Raising a 2-RDM bound without knowing the answer: 8 electrons in 6 orbitals of [O=CHO···H···SH]⁻ with H1 0.98 Å from O2 and 2.62 Å from S

The reacting complex [O=CHO···H···SH]⁻, with H1 0.98 Å from O2 and 2.62 Å from S, in a straight line. It lies in the xy plane. Bond lengths in Å: C–O4 1.19. We keep 8 electrons in 6 delocalized RHF/cc-pVDZ orbitals, named by their main parts, and freeze the other 34. Filled in the mean field: 1 = σ(H1–O2), 2 = pz(O2) + πz(C–O4), 3 = pz(O2) − πz(C–O4), 4 = p(S). Empty: 5 = πz*(C–O4), 6 = σ*(H1–O2).

H = Σ h_pq E_pq + ½ Σ (pq|rs)(E_pq E_rs − δ_qr E_ps), where E_pq = a_p†a_q + b_p†b_q, and a and b annihilate up and down electrons. Our bounds are for this finite model, defined by these rounded integrals, with h_pq = h_qp, (pq|rs) = (qp|rs) = (rs|pq) and all others zero. Repulsion integrals under 5 were replaced by their mean field. All energies are in millihartree.
h11 = −3804, h22 = −2857, h33 = −2654, h44 = −1494, h55 = −2107, h66 = −2403, h14 = −110, h16 = 344, h23 = −428, h25 = 135, h35 = 217, h46 = 209
(11|11) = 869, (11|22) = 461, (11|33) = 423, (11|44) = 195, (11|55) = 328, (11|66) = 690, (22|22) = 469, (22|33) = 454, (22|44) = 147, (22|55) = 444, (22|66) = 381, (33|33) = 490, (33|44) = 145, (33|55) = 441, (33|66) = 354, (44|44) = 432, (44|55) = 134, (44|66) = 230, (55|55) = 546, (55|66) = 284, (66|66) = 655
(12|12) = 29, (13|13) = 28, (14|14) = 5, (15|15) = 8, (16|16) = 165, (23|23) = 189, (25|25) = 91, (26|26) = 10, (35|35) = 105, (36|36) = 10, (46|46) = 19
(11|14) = 40, (11|16) = −101, (11|23) = 191, (11|25) = −58, (11|35) = −102, (11|46) = −68, (22|14) = 21, (22|16) = −85, (22|23) = 54, (22|25) = −13, (22|35) = −32, (22|46) = −35, (33|14) = 19, (33|16) = −74, (33|23) = −6, (33|25) = −60, (33|35) = 31, (33|46) = −32, (44|14) = −11, (44|16) = 24, (44|23) = 13, (44|25) = −7, (44|35) = −5, (44|46) = 39, (55|14) = 12, (55|16) = −43, (55|23) = −65, (55|25) = 47, (55|35) = 15, (55|46) = −24, (66|14) = 17, (66|23) = 138, (66|25) = −43, (66|35) = −73, (66|46) = −60
(12|13) = 28, (12|15) = −14, (12|26) = −13, (12|36) = −13, (12|56) = 8, (13|15) = −14, (13|26) = −13, (13|36) = −13, (13|56) = 8, (14|16) = −23, (14|23) = 14, (14|35) = −8, (15|26) = 7, (15|36) = 7, (16|23) = −68, (16|25) = 22, (16|35) = 38, (23|25) = −16, (23|35) = −114, (23|46) = −17, (25|35) = −39, (25|46) = 5, (26|36) = 10, (26|56) = −5, (35|46) = 9, (36|56) = −5

We want a good lower bound on the energy E of the lowest singlet, and will compare with a trial state only at the end. The variational 2-RDM (two-electron reduced density matrix) lower bound, or bootstrap, is a semidefinite program. Its unknowns are the one- and two-body moments (expectation values), and it minimizes ⟨H⟩ under conditions that the true state meets. The moments that it finds, the minimizer, need not be those of any state. They can be taken real, and averaged over spin rotations and the changes of orbitals' signs that leave H unchanged. We start with the sum rules ⟨N⟩ = 8, ⟨E_pq N⟩ = 8⟨E_pq⟩ and ⟨S²⟩ = 0, and with ⟨O†O⟩ ≥ 0 for every O that removes two electrons (the P condition), adds two (Q) or moves one (G). At each step we try further conditions, going on to larger ones, up to a limit, if none gains much. We shortlist them by their results, and from that list keep the cheapest that gains at least nine tenths as much as the best.

For orbital 1, say, α1 = a1†a1, β1 = b1†b1, α1′ = 1 − α1, n1 = E11, m1 = 2 − n1, S1 is its spin, and s1 projects on single occupation. Numbers are computed in floating point unless they are called proved. Proved bounds are rounded outwards. Unproved energies and gains can be off by 1 in their last digit, as we round them so that they add up. Working uses the printed numbers, an expectation value given without working uses the unrounded moments, and a 0 may be a small number rounded.

Step 1. P, Q and G give −12600.010. We show a few of the moments, rounded, in units of 10⁻⁴.
moment | meaning | minimizer
n5 | electrons in πz*(C–O4) | 508
m3 | holes in orbital 3 | 329
m2 | holes in orbital 2 | 187
m3n5 | holes in orbital 3 times electrons in πz*(C–O4) | 638
m2n5 | holes in orbital 2 times electrons in πz*(C–O4) | 354
m1n6 | holes in σ(H1–O2) times electrons in σ*(H1–O2) | 253
S2·S3 | spin correlation of orbital 2 and orbital 3 | −35
S5·S6 | spin correlation of πz*(C–O4) and σ*(H1–O2) | −16
S3·S5 | spin correlation of orbital 3 and πz*(C–O4) | −16
E53² | a pair from orbital 3 to πz*(C–O4) | −2206
E52² | a pair from orbital 2 to πz*(C–O4) | −1508
E61² | a pair from σ(H1–O2) to σ*(H1–O2) | −1500

Erdahl's T1 condition is ⟨O†O + OO†⟩ ≥ 0 for any sum O of products of three annihilators. The three-body terms cancel. T2 is like T1, but for products of a creator followed by two annihilators. The negative eigenvalues of the whole T1 matrix, over spin orbitals, add up to −84 in those units, with most weight on products of the orbitals 355 (20%), 255 (11%), 455 (9%) and 166 (8%). Those of T2 add up to −992, led by 2†35 (4%), 5†16 (4%), 5†36 (3%) and 5†35 (3%).

To find the numbered tests, we scan thousands of simple inequalities at the minimizer, and pick a few that it breaks, favouring short ones with a large estimated gain.

(1) The spin of πz*(C–O4) can couple to σ(H1–O2) only while that holds one electron, and S1·S5 is −¾ in a singlet and ¼ in a triplet. So S1·S5 ≤ ¼ s1.
⟨¼ s1 − S1·S5⟩ = ¼(21) − 11 = −5.75, which is impossible.

(2) X = α1′ + α4′ + β5 − α6 takes integer values, so X(X − 1) ≥ 0.
⟨½X(X − 1)⟩ = ⟨α6 + α1′α4′ + α1′β5 − α1′α6 + α4′β5 − α4′α6 − β5α6⟩ = 78 + 0 + 28 − 68 + 4 − 6 − 40 = −4, which is impossible.

T2′ extends T2 by letting each of its two squares add its own single annihilators, on any of the same orbitals, to O. Braces limit O to some orbitals. Three sets in braces give the orbitals for each of O's three factors. Doublet or quartet limits O to that spin. We can ask that a few orbitals have a positive reduced density matrix, with only the electron numbers and spins that the other orbitals can complete. Its higher moments are new unknowns, shared with any other condition on those orbitals.
A condition's cost is its number of Lagrange multipliers: one for an equation or inequality, and r(r + 1)/2 for each spin block with r rows, which makes 2034 for P, Q and G. Its least eigenvalue is that of its matrix at the current minimizer, in the moments' units, with a row for each distinct product of operators. Its gain is the rise in the bound when we add it and solve again. A density matrix has a row for each allowed state. Higher moments are chosen to make the least eigenvalue as large as possible, even where kept conditions share them.
To search for good orbitals for a type of condition, we estimate the gains of many choices, solve with up to three of the most promising, and list the best. Other candidates may just take the orbitals of a numbered test. In all we solve with 28 conditions, and list 12. From a long list like this one we also drop some at random, but never the best of all.
condition | cost | least eigenvalue | gain
(2) alone | 1 | – | 0.093
density matrix of {1,5} | 15 | −2.9 | 0.036
T1 on {2,3,5} | 37 | −7.6 | 0.186
T1 on {1}{1,6}{2,3,5} | 51 | −5.1 | 0.048
quartet T1 on {1,2,3,4,5} | 55 | 0.24 | 0.000
T1 on {2,3,5,6} | 220 | −8.9 | 0.244
quartet T2 on {1,2,3,5}†{1,5,6}{3,5,6} | 300 | −6.9 | 0.175
T1 on {2,5}{1,2,3}{3,5,6} | 396 | −8.5 | 0.224
density matrix of {2,3,5,6} | 507 | −1.4 | 0.529
quartet T2 on {1,2,3,5}†{1,3,5,6}{2,3,5,6} | 820 | −8.7 | 0.440
T1 on {1,2,3,5,6} | 875 | −11 | 0.336
T2′ on {1,2,3,5}†{1,2}{5,6} | 1039 | −8.3 | 0.151
We keep the density matrix of {2,3,5,6}, and the bound rises to −12599.481.

Step 2. The unit is now 10⁻⁵. From here on we mostly pick moments that have changed a lot, or that a test below depends on.
moment | meaning | last minimizer | minimizer
m1 | holes in σ(H1–O2) | 1359 | 1335
m1n5 | holes in σ(H1–O2) times electrons in πz*(C–O4) | 963 | 381
n5n6 | electrons in πz*(C–O4) times electrons in σ*(H1–O2) | 1386 | 495
E32m1 | an electron from orbital 2 to orbital 3, times holes in σ(H1–O2) | 242 | −72
E52E53 | electrons from orbital 2 to πz*(C–O4) and from orbital 3 to πz*(C–O4) | 9603 | 9910

The negative eigenvalues of T1 add up to −278, led by 156 (20%), 356 (19%), 166 (15%) and 355 (9%). Those of T2 add up to −3622, led by 1†16 (4%), 5†16 (4%), 1†15 (4%) and 3†16 (4%).

(3) This tests the amplitude for moving two electrons from σ(H1–O2) and πz*(C–O4) to orbital 3 and σ*(H1–O2) with the T2 operators u = b1†a1a6, v = b2†a1a5 and w = b3†a1a5, writing (u,v) for ⟨u†v + vu†⟩.
(u,u) = ⟨α1β1′α6 + α1′β1α6′⟩ = ⟨α1′ − α1′β1′ − α1′α6 + β1′α6⟩ = 668 − 563 − 667 + 574 = 12
(v,v) = ⟨α1β2′α5 + α1′β2α5′⟩ = ⟨α1′ − α1′β2′ − α1′α5 + β2′α5⟩ = 668 − 23 − 77 + 811 = 1379
(w,w) = ⟨α1β3′α5 + α1′β3α5′⟩ = ⟨α1′ − α1′β3′ − α1′α5 + β3′α5⟩ = 668 − 92 − 77 + 1491 = 1990
(u,v) = ⟨−a6†b2†b1a5⟩ = 31
(u,w) = ⟨−a6†b3†b1a5⟩ = 156
(v,w) = ⟨b3†b2α1′ − b3†b2α5⟩ = −30 − 918 = −948
For O = 9u − v − w, (O,O) = 81(12) + 1379 + 1990 − 18(31) − 18(156) + 2(−948) = −921, which is impossible.

We solve with 19 conditions, and list 10.
condition | cost | least eigenvalue | gain
density matrix of {1,5,6} | 91 | −2.7 | 0.106
T2 on {1,2,3}†{1}{5,6} | 99 | −13 | 0.049
quartet T1 | 210 | 4.7 | 0.000
quartet T2 on {1,2,3,5}†{1,5,6}{3,5,6} | 300 | −22 | 0.082
T1 on {1,2,3,5,6} | 875 | −29 | 0.044
T1 on {1,6}{1,2,3,4}{1,3,4,5,6} | 1171 | −26 | 0.083
all of T1 | 2695 | −40 | 0.135
T2′ on {1,2,3,5}†{5,6}{1,2,3,6} | 2891 | −56 | 0.176
T2′ on {1,4,5,6} | 2928 | −29 | 0.061
T2 on {1,2,3,4,6}†{1,5,6}{1,3,4,6} | 6085 | −32 | 0.151
We keep T2′ on {1,2,3,5}†{5,6}{1,2,3,6}, and the bound rises to −12599.305.

Step 3.
moment | meaning | last minimizer | minimizer
m1m4 | holes in σ(H1–O2) times holes in p(S) | 38 | 55
S1·S4 | spin correlation of σ(H1–O2) and p(S) | 1 | −3
S1·S5 | spin correlation of σ(H1–O2) and πz*(C–O4) | 55 | 32
S4·S5 | spin correlation of p(S) and πz*(C–O4) | −34 | −14
E61 | an electron from σ(H1–O2) to σ*(H1–O2) | 1718 | 1698

The negative eigenvalues of T1 add up to −102, led by 166 (31%), 116 (18%), 455 (10%) and 156 (9%). Those of T2 add up to −1392, led by 4†16 (6%), 5†16 (5%), 3†45 (4%) and 1†45 (4%).

(4) This tests the amplitude for moving a pair from σ(H1–O2) to p(S) with the T2 operators u = b4†a1a6, v = b1†a4a6, w = b4†a2a5 and x = b6†a4a6.
(u,u) = ⟨α1β4′α6 + α1′β4α6′⟩ = ⟨α1′ − α1′β4′ − α1′α6 + β4′α6⟩ = 15
(v,v) = ⟨β1′α4α6 + β1α4′α6′⟩ = ⟨α4′ − β1′α4′ + β1′α6 − α4′α6⟩ = 567
(w,w) = ⟨α2β4′α5 + α2′β4α5′⟩ = ⟨α2′ − α2′β4′ − α2′α5 + β4′α5⟩ = 30
(x,x) = ⟨α4α6β6′ + α4′α6′β6⟩ = ⟨α6 − α4′α6 + α4′β6 − α6β6⟩ = 105
(u,v) = ⟨−a4†b4†b1a1⟩ = −105
(u,w) = ⟨a1†a6†a5a2⟩ = −5
(u,x) = ⟨−a1†b6†b4a4⟩ = −5
(v,w) = 0
(v,x) = ⟨b6†b1α4′ − b6†b1α6⟩ = 91
(w,x) = 0
For O = 14u + 3v + 2w − 2x, (O,O) = 196(15) + 9(567) + 4(30) + 4(105) + 84(−105) + 56(−5) − 56(−5) + 12(0) − 12(91) − 8(0) = −1329, which is impossible.

We solve with 9 conditions, and list 8.
condition | cost | least eigenvalue | gain
(4) alone | 1 | – | 0.004
quartet T1 | 210 | 6.5 | 0.000
density matrix of {1,4,5,6} | 507 | −1.3 | 0.083
T2 on {1,4,6}†{5,6}{1,2,4} | 837 | −8.3 | 0.007
all of T1 | 2695 | −20 | 0.034
T2 on {1,2,3,4,6}†{1,5,6}{1,3,4,6} | 6085 | −12 | 0.025
T2′ on {1,2,3,4,6} | 10455 | −25 | 0.040
T2′ on {1,2,3,5,6}†{1,2,3,4,5}{1,2,3,5,6} | 19503 | −48 | 0.183
We keep T2′ on {1,2,3,5,6}†{1,2,3,4,5}{1,2,3,5,6}, and the bound rises to −12599.122.

We stop here, as the conditions have grown too costly.

How much is still missing? The bound has risen by 0.888, while the sum of T2's negative eigenvalues, in units of 10⁻⁴, has gone from −992 to −4. But that sum can't see what T2 itself misses, so a small one doesn't mean a small gap. To know, we need an upper bound.
A configuration lists the number of electrons in each orbital. The upper bound comes from a trial state, here the lowest singlet eigenvector, at −12599.097. Its main configurations, with their weights rounded down, are 222200 96.7%, 220220 1.1%, 202220 0.53%, 022202 0.53%, 211220 0.51%, 121211 0.14%. So the gap was 0.913 and is now 0.025, with 97% of it closed.

These three additions cost 22901. Leaving out each addition in turn would lose 0.004, 0.000 and 0.183. So T2′ on {1,2,3,5}†{5,6}{1,2,3,6} could now be dropped. For comparison, P, Q and G would leave 0.438 with all of T1 at a cost of 2695, or 0.007 with all of T2′ at a cost of 30201.

For the conditions that we kept, the Lagrange multipliers write H as a constant plus terms with nonnegative expectation values (a sum-of-squares certificate, too long to print). Rounding them and the trial state, checking in exact arithmetic and rounding the result outwards proves −12599.122 ≤ E ≤ −12599.097.
Evaluating the certificate in the trial state shows where the remaining gap is, rounded so as to add up: 0.001 in Q, 0.005 in G, 0.001 in the density matrix of {2,3,5,6} and 0.018 in T2′ on {1,2,3,5,6}†{1,2,3,4,5}{1,2,3,5,6}. The other conditions have under 0.001 each.